The best shape of cluster for the Hubbard model on the triangular lattice at n = 1

Spin-½ electrons move on an infinite two-dimensional lattice. The bond vectors, in the lattice basis, are (1,0), (0,1), (1,1). Each site has six bonds.

  H = −Σ_bonds t T_ij + Σ_sites U d_i,

with T_ij = Σ_σ (c†_iσ c_jσ + h.c.), n_i = n_i↑ + n_i↓ and d_i = n_i↑ n_i↓. Here t = 1 and U = 8. There is n = 1 electron per site, and e is the ground-state energy per site.

Which of these clusters of seven sites gives the highest lower bound on e? Sites are named by position, so 10 is the site at (1,0).
  (a) 00 01 02 10 21 22 31
  (b) 01 02 03 10 11 13 22
  (c) 00 01 02 10 12 20 21
  (d) 00 01 02 10 11 13 23
  (e) 00 01 02 11 21 22 23
  (f) 01 02 10 11 12 13 21
  (g) 00 01 02 10 11 12 21
  (h) 00 01 02 10 11 12 22
  (i) 00 01 10 11 12 21 22

Bounds are rounded outwards (lower ones down, upper ones up). Gaps come from the printed numbers.

Averaging a ground state over the lattice's symmetries keeps its energy and gives equivalent terms equal means. So if a cluster operator h has the same total coefficient, for each type of term, as one cell of H − μ Σ n_i, then e − μ = ⟨h⟩, which is at least the lowest level λ of h over all sectors of particle number and Sᶻ. Each bound has its own best μ, and a cluster's means refer to a mixture of the lowest states of h with the right density. A cell has three bonds, so with the sites numbered as listed, equal weights are:
cluster | bonds | shape | weight of a bond | of a site
(a) | 12 14 23 45 56 57 | tree | 1/2 | 1/7
(b) | 12 15 23 26 36 45 57 | triangle, four dangling sites | 3/7 | 1/7
(c) | 12 14 23 25 35 46 47 67 | two triangles | 3/8 | 1/7
(d) | 12 14 15 23 25 36 45 67 | two triangles, three dangling sites | 3/8 | 1/7
(e) | 12 14 23 24 45 46 56 67 | two triangles, two dangling sites | 3/8 | 1/7
(f) | 12 14 15 25 26 34 37 45 47 56 | four triangles | 3/10 | 1/7
(g) | 12 14 15 23 25 26 36 45 47 56 57 | five triangles | 3/11 | 1/7
(h) | 12 14 15 23 25 26 36 45 56 57 67 | five triangles | 3/11 | 1/7
(i) | 12 13 14 24 25 34 36 45 46 47 57 67 | six triangles | 1/4 | 1/7

Upper bounds come from trial states. Uncorrelated sites, filled at random so as to minimize just the on-site terms, have energy 0. A Hartree–Fock state in a tripled cell (local spins up to 0.44, hardly any net spin) gives e ≤ −0.5131. Separate strips holding 5/6 of the bonds, in matrix-product states of bond dimension 120, give e ≤ −0.5048. A gap is the distance from a lower bound to −0.5131, relative to the energy 0.5131 gained over the uncorrelated sites.

Each bound is at its best μ. N lists the particle numbers in one optimal mixture, with uncertified probabilities.
cluster | equal weights | optimized weights | gap | N | seconds
(a) | −2.3982 | −1.9842 | 287% | 6 (0.073), 7 (0.854), 8 (0.073) | 4
(b) | −2.0201 | −1.5875 | 209% | 6 (0.073), 7 (0.853), 8 (0.074) | 3
(c) | −1.7198 | −1.5802 | 208% | 7 | 2
(d) | −1.6969 | −1.2833 | 150% | 5 (0.011), 6 (0.052), 7 (0.863), 8 (0.074) | 7
(e) | −1.7885 | −1.4428 | 181% | 7 | 2
(f) | −1.3434 | −1.1358 | 121% | 7 | 2
(g) | −1.2138 | −1.0578 | 106% | 7 | 4
(h) | −1.2759 | −1.0679 | 108% | 7 | 4
(i) | −1.0879 | −0.9956 | 94% | 7 | 1

Cluster (i) is best either way. Here a cluster with more bonds always gives the better optimized bound. Reweighting helps (b) most, by 0.4326.

The weights of (a), at μ = 4, round to
  h = −0.04 T_12 − 0.1 T_14 − 1.04 T_45 − 1.82(T_56 + T_57)/2 + 0.15 d_1 − 0.01 d_2 + 0.96 d_4 + 6.71 d_5 + 0.19(d_6 + d_7)/2 − 0.07 n_1 − 0.48 n_4 − 3.36 n_5 − 0.09(n_6 + n_7)/2.
With 0, 1, 2, … electrons the lowest levels are about 0.00, −4.07, −5.62, −5.84, −5.952, −5.976, −5.986, −5.986, −5.986, −5.984, −5.955, −5.83, −5.61, −4.06, 0.00. The proved minimum gives e ≥ −5.9856 + 4 = −1.9856. A separate certificate, not shown, has less rounded coefficients, and its own minimum over all particle numbers gives −1.9842.

The weights of (g), at μ = 4.71, round to
  h = −0.28 T_12 − 0.2 T_14 − 0.4 T_15 − 0.21 T_23 − 0.49 T_25 − 0.3 T_26 − 0.16 T_36 − 0.33 T_45 − 0.08 T_47 − 0.38 T_56 − 0.17 T_57 + 1.16 d_1 + 1.88 d_2 + 0.14 d_3 + 0.65 d_4 + 2.85 d_5 + 1.1 d_6 + 0.22 d_7 − 0.66 n_1 − 1.15 n_2 − 0.07 n_3 − 0.38 n_4 − 1.68 n_5 − 0.64 n_6 − 0.13 n_7.
The levels are about 0.00, −2.33, −4.10, −4.80, −5.40, −5.64, −5.763, −5.769, −5.72, −5.59, −5.38, −4.79, −4.09, −3.05, −1.42. The proved minimum gives e ≥ −5.7693 + 4.71 = −1.0593. A separate certificate with less rounded coefficients gives −1.0578.

For (i), at μ = 5.25, h is the sum over rows of the coefficient times the average of the operators.
operators | equal share | mean at equal shares (uncertified) | optimized coefficient, rounded
T_ij, total −3:
  T_12, T_13, T_25, T_36, T_57, T_67 | 1/2 | 0.94 | −0.92
  T_14, T_24, T_34, T_45, T_46, T_47 | 1/2 | 0.31 | −2.08
d_i, total 8:
  d_1, d_2, d_3, d_5, d_6, d_7 | 6/7 | 0.09 | 4.45
  d_4 | 1/7 | 0.14 | 3.55
n_i, total −5.25:
  n_1, n_2, n_3, n_5, n_6, n_7 | 6/7 | 0.98 | −3.1
  n_4 | 1/7 | 1.13 | −2.15
The levels are about 0.00, −2.56, −4.00, −4.63, −5.25, −5.73, −6.16, −6.246, −6.244, −6.06, −5.78, −5.34, −4.84, −4.29, −2.50. The proved minimum gives e ≥ −6.2456 + 5.25 = −0.9956. Equal weights let ⟨T_12⟩ exceed ⟨T_14⟩ by 0.63, and the optimum brings both to about 0.65.

The gap 0.4825 of (i) splits among the terms of H by the difference of their uncertified means:
term | coefficient per site | mean in the bound | in the best trial state | part of the gap
T_ij | −3 | 0.6524 | 0.3145 | 1.014
d_i | 8 | 0.1202 | 0.0538 | −0.531

Two shapes can share H, each adding its own λ. Pairing (i) with (a), (b), (c), (d), (e), (f), (g) or (h) gains nothing at this precision.

Result: −0.9956 ≤ e ≤ −0.5131, a gap of 94%. The lower bound comes from cluster (i), as worked above.

With U tripled, the optimized bounds become (a) −0.7977, (b) −0.6221, (c) −0.6156, (d) −0.4909, (e) −0.4627, (f) −0.4036, (g) −0.3393, (h) −0.3344 and (i) −0.2919, so the lead is unchanged.